The vertical singlet–triplet gap of H₂GeS, by partitioning

H₂GeS is planar (yz), with Ge–S in that order along the twofold axis z. It has Ge–H = 1.55 Å, Ge–S = 2.04 Å and ∠HGeS = 124°. Ĥ is the Coulomb Hamiltonian of 10 electrons (40 more are frozen) in 9 orbitals: 12a₁² 5b₂² 13a₁² 5b₁² 6b₂² of Hartree–Fock (RHF) in cc-pVDZ, and the 4 virtual combinations closest to the STO-3G space. Its rounded integrals define a finite-basis problem, not the continuum one. Energies are in mEh, with totals counted from E(RHF) = −2474.024 Eh. The Fock levels are 12a₁ −696 (50% on Ge), 5b₂ −520 (55% on H), 13a₁ −452 (60% on S), 5b₁ −362 (74% on S), 6b₂ −349 (90% on S), 6b₁ 99 (74% on Ge), 14a₁ 238, 7b₂ 422 (58% on Ge) and 15a₁ 450 (58% on Ge). Percentages are uncertified weights of orbitals on sets of like atoms and, below, of vectors in excitations i → a of the RHF determinant (only the largest are listed). The active orbitals are then relaxed to minimize the mean energy of the two states below (CASSCF), and keep their names.

Bound G = E(triplet) − E(singlet) between the lowest states of each spin in these orbitals (labels in C₂v), from growing sets of perturbatively selected configurations. Bounds are rounded outwards. Widths are taken from the printed bounds; other table entries, intermediate steps and diagnostics use unrounded values.

As an exception, the bounds on G come from the printed bounds on the two energies. The Ritz bound U is rounded up.

Each set starts from the heaviest configuration in its spin's lowest state, as found by an untimed diagonalization. The kept configurations give a Ritz bound U, with residual r. Replacing Ĥ's block among the others by anything smaller gives a lower bound, as a small Schur complement. Two choices are a flat floor q, and a scaled diagonal U + κ(D − U), with D each configuration's mean energy. The best q and κ are found from that whole block, and proved by Cholesky factorizations. For small r, the scaled bound is usually about U − e₂/κ, where e₂ = Σr²/(D − U) is the second-order correction.

The singlet (1408 ¹A₁ states) starts from RHF's occupations. Its largest second-order terms are 12.1 (5b₁² → 6b₁²), 9.18 (13a₁ 5b₁ → 6b₁ 14a₁) and 6.08 (5b₁ 6b₂ → 6b₁ 7b₂). With a residual norm of 275.45 and q = 117, the flat bound is 61.00 − √(56.00² + 275.45²) ≈ −220.1.
kept | ms | U | ‖r‖ | q | flat bound | e₂ | κ | scaled bound | state that limits κ
1 | 1300 | 5.0 | 275 | 117 | −220.1 | 77.2 | 0.31 | −153.2 | 69% 5b₁ → 6b₁
6 | 1200 | −15.8 | 243 | 144 | −193.6 | 50.4 | 0.41 | −116.1 | 67% 5b₁ → 6b₁
26 | 1200 | −50.0 | 155 | 266 | −127.5 | 17.0 | 0.50 | −85.2 | 41% 6b₂² → 6b₁²
92 | 1200 | −65.1 | 80.8 | 339 | −92.6 | 3.25 | 0.55 | −72.0 | 22% 5b₁ 6b₂² → 6b₁ 14a₁²
257 | 1400 | −67.4 | 48.2 | 475 | −72.8 | 1.07 | 0.58 | −69.5 | 24% 5b₁ 6b₂² → 6b₁ 14a₁²
635 | 2500 | −68.53 | 14.8 | 1012 | −68.76 | 0.0812 | 0.69 | −68.66 | 15% 12a₁ 13a₁ 5b₁² 6b₂² → 6b₁² 14a₁² 7b₂²
With 257 kept, the scaled bound is 0.88 under the uncertified −68.617, and the flat one 4.2. Plain U − e₂ is no bound: with 6 kept it gives −66.2, above that −68.617.

The triplet (1892 ³A₂ states) starts from 6b₂ → 6b₁. Its largest second-order terms are 19.1 (5b₁ 6b₂ → 6b₁²), 9.33 (13a₁ 6b₂ → 6b₁ 14a₁) and 5.32 (12a₁ 5b₂ 6b₂ → 6b₁ 14a₁ 7b₂). With a residual norm of 273.98 and q = 188, the flat bound is 145.82 − √(42.18² + 273.98²) ≈ −131.4.
kept | ms | U | ‖r‖ | q | flat bound | e₂ | κ | scaled bound | state that limits κ
1 | 3400 | 103.7 | 274 | 188 | −131.4 | 92.3 | 0.28 | −69.6 | 68% 5b₂ → 6b₁
7 | 3400 | 76.6 | 229 | 201 | −101.9 | 45.8 | 0.38 | −22.1 | 73% 5b₂ → 6b₁
31 | 3800 | 54.7 | 179 | 391 | −27.5 | 24.5 | 0.52 | 8.1 | 25% 5b₁ 6b₂ → 14a₁²
112 | 3500 | 33.7 | 99.2 | 391 | −2.4 | 5.98 | 0.54 | 21.2 | 24% 5b₁ 6b₂ → 14a₁²
331 | 3400 | 28.2 | 48.4 | 632 | 23.8 | 1.15 | 0.60 | 26.1 | 7.0% 5b₁ 6b₂ → 7b₂²
852 | 5900 | 27.10 | 14.7 | 683 | 26.72 | 0.0874 | 0.63 | 26.94 | 11% 13a₁² 5b₁² 6b₂ → 6b₁ 14a₁² 7b₂²
With 331 kept, the scaled bound is 0.90 under the uncertified 27.000, and the flat one 3.2. Plain U − e₂ is no bound: with 7 kept it gives 30.8, above that 27.000. Ignoring the signs outside the kept 331, as Gershgorin's discs do, would cut κ from 0.60 to −0.41.

Factorizations show that no other symmetry of either spin in this space falls below its bound. Row by row, with the better lower bound, G lies in [−74.6, 256.9], [−6.3, 192.7], [58.1, 139.9], [86.3, 105.7], [93.5, 97.7] and [95.47, 95.76]. The last is [2.5978, 2.6058] eV, with a width of 0.30% of the uncertified |G| = 95.62 mEh. In this space the singlet is lower, as row 3 is the first to show.

Varying Ge–S, with new orbitals and about 45% kept:
Ge–S | singlet | energy | triplet | energy | G
1.80 Å | ¹A₁, 93% RHF's occupations | [−22.211, −22.113] | ³A₂, 92% 6b₂ → 6b₁ | [106.86, 106.98] | [128.973, 129.191]
2.04 Å | ¹A₁, 91% RHF's occupations | [−68.66, −68.53] | ³A₂, 90% 6b₂ → 6b₁ | [26.94, 27.10] | [95.47, 95.76]
2.40 Å | ¹A₁, 80% RHF's occupations | [−37.63, −37.45] | ³A₂, 85% 6b₂ → 6b₁ | [17.77, 17.90] | [55.22, 55.53]
2.80 Å | ¹A₁, 46% RHF's occupations | [16.16, 16.29] | ³A₁, 67% 5b₁ → 6b₁ | [43.116, 43.167] | [26.826, 27.007]
3.30 Å | ¹A₁, 52% 13a₁ 5b₁ → 14a₁ 6b₁ | [58.448, 58.485] | ³B₂, 89% 6b₂ → 14a₁ | [56.905, 56.933] | [−1.580, −1.515]

So G falls at each step from 1.80 Å to 3.30 Å, and it has opposite signs at 2.80 Å and 3.30 Å.